Barta and Temple with polynomials for a linear-plus-quadratic potential in a ball

(a) A particle in the unit ball, with ψ = 0 on the boundary, has H = −∇² + V with V = 12r² − 4r (ħ²/2m = 1). E₀ is its lowest energy. Enclose E₀.
(b) As in (a), with V = 12r² − 20r.

Bounds are rounded outwards (lower ones down, upper ones up), the second level without V is rounded down, and energy variances are rounded up. Gaps and percentages come from the rounded numbers as printed.

(a) The ground state has no node, so work among radial states. Here ∇²ψ = ψ″ + 2ψ′/r, with weight r².

If ψ > 0 inside, Barta's inequality gives E₀ ≥ inf U, where U = Hψ/ψ.

For ψ = (1 − r)(1 − 2r/5) = 1 − 7r/5 + 2r²/5, Hψ = 14/(5r) − 12/5 − 4r + 88r²/5 − 92r³/5 + 24r⁴/5, and
  r(1 − r)(5 − 2r)(U − 9) = 14 − 57r + 43r² + 70r³ − 92r⁴ + 24r⁵ = (r − 1/2)²[(1 − r)[r(44 − 24r) + 48] + 8] ≥ 0
so E₀ ≥ 9.

For ψ = (1 − r)(1 + r − r²) = 1 − 2r² + r³, Hψ = 12 − 16r + 12r² + 8r³ − 28r⁴ + 12r⁵, and
  (1 + r − r²)(U − 39/4) = 9/4 − 55r/4 + 71r²/4 + 16r³ − 12r⁴ = (r − 1/4)²[(1 − r)(2 + 12r) + 247/32] + (441/32)(r − 29/84)² ≥ 0
so E₀ ≥ 39/4 = 9.75.

Without V the second level of this sector is 4π² > 39. As
  V + 1/3 = 1/3 − 4r + 12r² = 12(r − 1/6)² ≥ 0
H's second level is E₁ ≥ 39 − 1/3 > 38 = ρ. If E₁ ≥ ρ, then (H − E₀)(H − ρ) ≥ 0, so a state of mean energy η < ρ and variance σ² gives Temple's bounds η − σ²/(ρ − η) ≤ E₀ ≤ η.

For ψ = 1 + r/3 − 8r²/3 + 4r³/3, (H − 11)ψ = −2/(3r) + 5 − 71r/3 + 40r² − 112r⁴/3 + 16r⁵. Averaging over the normalized measure, ⟨rⁿ⟩ = 3/(n + 3). Then
  ‖ψ‖² = ⟨1 + 2r/3 − 47r²/9 + 8r³/9 + 8r⁴ − 64r⁵/9 + 16r⁶/9⟩ = 1 + 1/2 − 47/15 + 4/9 + 24/7 − 8/3 + 16/27 = 313/1890
  (ψ, (H − 11)ψ) = ⟨−2/(3r) + 43/9 − 182r/9 + 161r²/9 + 748r³/9 − 1580r⁴/9 + 512r⁵/9 + 944r⁶/9 − 832r⁷/9 + 64r⁸/3⟩ = −1 + 43/9 − 91/6 + 161/15 + 374/9 − 1580/21 + 64/3 + 944/27 − 416/15 + 64/11 = 179/4158
  ‖(H − 11)ψ‖² = ⟨4/(9r²) − 20/(3r) + 509/9 − 290r + 8641r²/9 − 16592r³/9 + 3616r⁴/3 + 17344r⁵/9 − 3744r⁶ + 1280r⁷ + 12544r⁸/9 − 3584r⁹/3 + 256r¹⁰⟩ = 4/3 − 10 + 509/9 − 435/2 + 8641/15 − 8296/9 + 3616/7 + 2168/3 − 1248 + 384 + 12544/33 − 896/3 + 768/13 = 40301/90090
so η = 11 + (179/4158)/(313/1890) = 38768/3443 and σ² = (40301/90090)/(313/1890) − (895/3443)² < 2.64. Thus E₀ ≥ 38768/3443 − 2.64/(38 − 38768/3443) > 11.161.

So 11.161 ≤ E₀ ≤ 11.260, a gap of 1.0% of the kinetic energy (9.94). Numerically (uncertified) E₀ ≈ 11.1909. On the same scale the lower bounds 9.000, 9.750 and 11.161 miss it by 22%, 14% and 0.30%, and the upper by 0.70%.

(b) For ψ = (1 − r)(1 + r) = 1 − r², Hψ = 6 − 20r + 12r² + 20r³ − 12r⁴, and
  (1 − r)(1 + r)(U − 7/8) = 41/8 − 20r + 103r²/8 + 20r³ − 12r⁴ = (r − 1/2)²[(1 − r)(4 + 12r) + 21/2] + (75/8)(r − 2/5)² ≥ 0
so E₀ ≥ 7/8 = 0.875.

For ψ = (1 − r)(1 + r − r²) = 1 − 2r² + r³, Hψ = 12 − 32r + 12r² + 40r³ − 44r⁴ + 12r⁵, and
  (1 + r − r²)(U − 7/4) = 41/4 − 87r/4 − 25r²/4 + 32r³ − 12r⁴ = (r − 3/4)²[r(14 − 12r) + 247/32] + (441/32)(r − 55/84)² ≥ 0
so E₀ ≥ 7/4 = 1.75.

As
  V + 25/3 = 25/3 − 20r + 12r² = 12(r − 5/6)² ≥ 0
H's second level is E₁ ≥ 39 − 25/3 > 30 = ρ.

For ψ = 1 + r/4 − 9r²/4 + r³, (H − 3)ψ = −1/(2r) + 21/2 − 131r/4 + 55r²/4 + 45r³ − 47r⁴ + 12r⁵. Averaging over the normalized measure, ⟨rⁿ⟩ = 3/(n + 3). Then
  ‖ψ‖² = ⟨1 + r/2 − 71r²/16 + 7r³/8 + 89r⁴/16 − 9r⁵/2 + r⁶⟩ = 1 + 3/8 − 213/80 + 7/16 + 267/112 − 27/16 + 1/3 = 151/840
  (ψ, (H − 3)ψ) = ⟨−1/(2r) + 83/8 − 29r − 297r²/16 + 1061r³/8 − 1591r⁴/16 − 349r⁵/4 + 615r⁶/4 − 74r⁷ + 12r⁸⟩ = −3/4 + 83/8 − 87/4 − 891/80 + 1061/16 − 4773/112 − 1047/32 + 205/4 − 111/5 + 36/11 = 467/12320
  ‖(H − 3)ψ‖² = ⟨1/(4r²) − 21/(2r) + 143 − 1403r/2 + 21061r²/16 + 731r³/8 − 60119r⁴/16 + 4568r⁵ − 107r⁶/2 − 3900r⁷ + 3289r⁸ − 1128r⁹ + 144r¹⁰⟩ = 3/4 − 63/4 + 143 − 4209/8 + 63183/80 + 731/16 − 180357/112 + 1713 − 107/6 − 1170 + 897 − 282 + 432/13 = 9109/21840
so η = 3 + (467/12320)/(151/840) = 21333/6644 and σ² = (9109/21840)/(151/840) − (1401/6644)² < 2.28. Thus E₀ ≥ 21333/6644 − 2.28/(30 − 21333/6644) > 3.125.

So 3.125 ≤ E₀ ≤ 3.211, a gap of 0.87% of the kinetic energy (9.94). Numerically (uncertified) E₀ ≈ 3.1909. On the same scale the lower bounds 0.875, 1.750 and 3.125 miss it by 23%, 14% and 0.66%, and the upper by 0.20%.